Local-energy lower bounds in the M = 0⁻ sector of charges −2, −1, +5 with masses 1, 2, 12 in a plane

Particles 1, 2 and 3 have charges −2, −1, +5 and masses 1, 2, 12, and move in a continuous plane, with 1/r potentials. With ħ = 1,
H = p₁²/2 + p₂²/4 + p₃²/24 − 10/r₁ − 5/r₂ + 2/r₁₂,
where r₁ and r₂ are measured from particle 3 and p₃ = −p₁ − p₂.
The M = 0⁻ sector has angular momentum 0 and odd parity under reflection. It has no s orbitals, so its continuum starts at E∞ = −20.51282051…, the 2p energy of the pair (1, 3), whose reduced mass is about 0.9231. Bound the bottom E₁ of its spectrum from below without knowing any higher level, with gaps relative to the binding energy B = E∞ − E₁.

Bounds and the final range are rounded outwards (lower ends down, upper ends up). Gaps come from the printed numbers.

Barta's inequality. Every function of the sector is A times a function of r₁, r₂, r₁₂, with A = x₁y₂ − y₁x₂. Take φ = N exp(−S) with N = A, which needn't be normalizable. Writing ψ = φf gives ⟨H⟩ = ∫ |φ|² Σᵢ|∇ᵢf|²/(2mᵢ) + ⟨Hφ/φ⟩, so E₁ is at least the infimum of the local energy Hφ/φ = V + Σᵢ(ΔᵢS − |∇ᵢS|² + 2∇ᵢS·∇ᵢN/N)/(2mᵢ), as the kinetic energy annihilates N. The poles of the potential V cancel if S's slope in each distance is exactly that pair's reduced mass times its attraction, divided by ½ (in a plane) plus the order of N's zero where that pair meets, here (12/13) × 10/1.5, (12/7) × 5/1.5 and −(2/3) × 2/1.5. That gives S₀ ≈ 6.15385r₁ + (40/7)r₂ − (8/9)r₁₂ and, with θᵢ the angle at particle i,
Hφ/φ ≈ −30.63 + 5.47 cos θ₁ + 2.54 cos θ₂ − 2.93 cos θ₃.
This is least on a straight line, since a stationary triangle would need all three cosines' coefficients to share a strict sign. With particle 1, 2 or 3 in the middle it is −36.49, −30.63 or −19.69, so E₁ ≥ −36.5. Dropping the repulsion and p₃² gives −100/3, which is better. From above, 126 Hylleraas terms give E₁ ≤ −25.2959, which sets the scale B ≈ 4.783.

Cubic corrections. Take S = S₀ + P/(ℓ² + r₁² + r₂²) with ℓ = 0.6, where the cubic P leaves those slopes unchanged wherever two particles meet. Hφ/φ is concave in P, so the best P solves a convex problem. Its terms were dropped one at a time, always the one least missed on a sample of triangles. The table admits them in the reverse order, and gives the best bound so far:
term added | E₁ ≥ | gap/B
r₂(r₁² − r₁₂²) | −36.5 | 2.3
r₁₂² | −33.38 | 1.7
r₁³ | −30.79 | 1.1
r₂³ | −30.22 | 1.0
r₁₂³ | −29.49 | 0.88
r₁(r₂² − r₁₂²) | −29.29 | 0.84
[r₁r₂(r₁ + r₂ − r₁₂) + r₁₂(r₁² + r₂²)/2] | −28.15 | 0.60
r₂² | −28.08 | 0.58
r₁² | −27.72 | 0.51
r₁₂(r₁² − r₂²) | −27.66 | 0.49
With all the terms, ℓ = 0.1 gives −28.42, ℓ = 0.3 gives −27.9, ℓ = 1 gives −27.74 and ℓ = 3 gives −29.83.

Certificates. Clearing denominators turns Hφ/φ − E into a polynomial of degree 11, and its Bernstein coefficients are checked to be nonnegative on boxes of size and shape that cover all triangles, however large. With P's coefficients rounded, which can cost a little,
P = 0.19r₁₂² − 0.8r₂(r₁² − r₁₂²) proves E₁ ≥ −33.39;
P = 0.49r₁₂² − 0.83r₁³ − 0.43r₂³ − 0.41r₂(r₁² − r₁₂²) proves E₁ ≥ −30.28;
P = 0.378r₁² + 0.545r₂² + 0.4r₁₂² − 1.55r₁³ − 2.1r₂³ − 0.74r₁₂³ − 0.894r₁(r₂² − r₁₂²) − 1.22r₂(r₁² − r₁₂²) + 0.941[r₁r₂(r₁ + r₂ − r₁₂) + r₁₂(r₁² + r₂²)/2] proves E₁ ≥ −27.75. On a few triangles, the local energy of S₀ compares as follows with that for the last P, whose three parts use the unrounded slopes:
r₁, r₂, r₁₂ | Hφ/φ for S₀ | S's three slopes | V | terms linear in S | quadratic term | Hφ/φ
0.2, 0.4, 0.2 | −36.5 | 6.03, 4.86, −0.252 | −52.5 | 56.6 | −30.0 | −25.9
0.2, 0.4, 0.4 | −27.8 | 6.04, 4.96, 0.0344 | −57.5 | 58.5 | −27.7 | −26.7
0.2, 0.4, 0.6 | −19.7 | 6.16, 5.19, 0.00358 | −59.2 | 59.5 | −25.8 | −25.5
0.2, 1, 0.8 | −36.5 | 6.17, 3.54, 0.367 | −52.5 | 53.9 | −24.6 | −23.2
0.2, 1, 1.2 | −19.7 | 6.33, 3.78, 0.126 | −53.333 | 54.500 | −24.943 | −23.776
0.4, 0.2, 0.2 | −30.6 | 5.43, 5.61, −0.298 | −40.0 | 42.6 | −27.0 | −24.4
0.6, 0.8, 1 | −25.3 | 5.47, 4.21, 0.305 | −20.917 | 18.112 | −22.949 | −25.754
1, 0.4, 0.8 | −28.3 | 4.49, 5.54, 0.164 | −20.0 | 19.1 | −21.8 | −22.7

What holds the cubic bound down at ℓ = 0.6. The dual optimum (uncertified) is a distribution over the triangles where Hφ/φ is least. Each row merges nearby triangles and shows the heaviest:
weight | r₁, r₂, r₁₂
62% | 0.333, 0.459, 0.636
13% | 0.189, 0.189, ≈ 0 (flat)
9% | 0.353, 0.044, 0.309 (flat)
8% | infinitely large, as 1.00 : 1.00 : ≈ 0 (flat)
5% | infinitely large, as ≈ 0 : 1.00 : 1.00 (flat)
3% | ≈ 0, 0.420, 0.420 (flat)
< 1% | all others

Higher degrees. Take S = S₀ + P/(ℓ² + r₁² + r₂²)ⁿ, with P of degree 2n + 1 and ℓ from a coarse scan:
n | coefficients | ℓ | E₁ ≥ | gap/B | seconds
1 | 10 | 0.6 | −27.66 | 0.49 | 1
2 | 40 | 0.6 | −25.614 | 0.067 | 5
3 | 98 | 0.4 | −25.3441 | 0.010 | 30
So −25.3441 ≤ E₁ ≤ −25.2959. The binding energy lies between 4.7830 and 4.8313.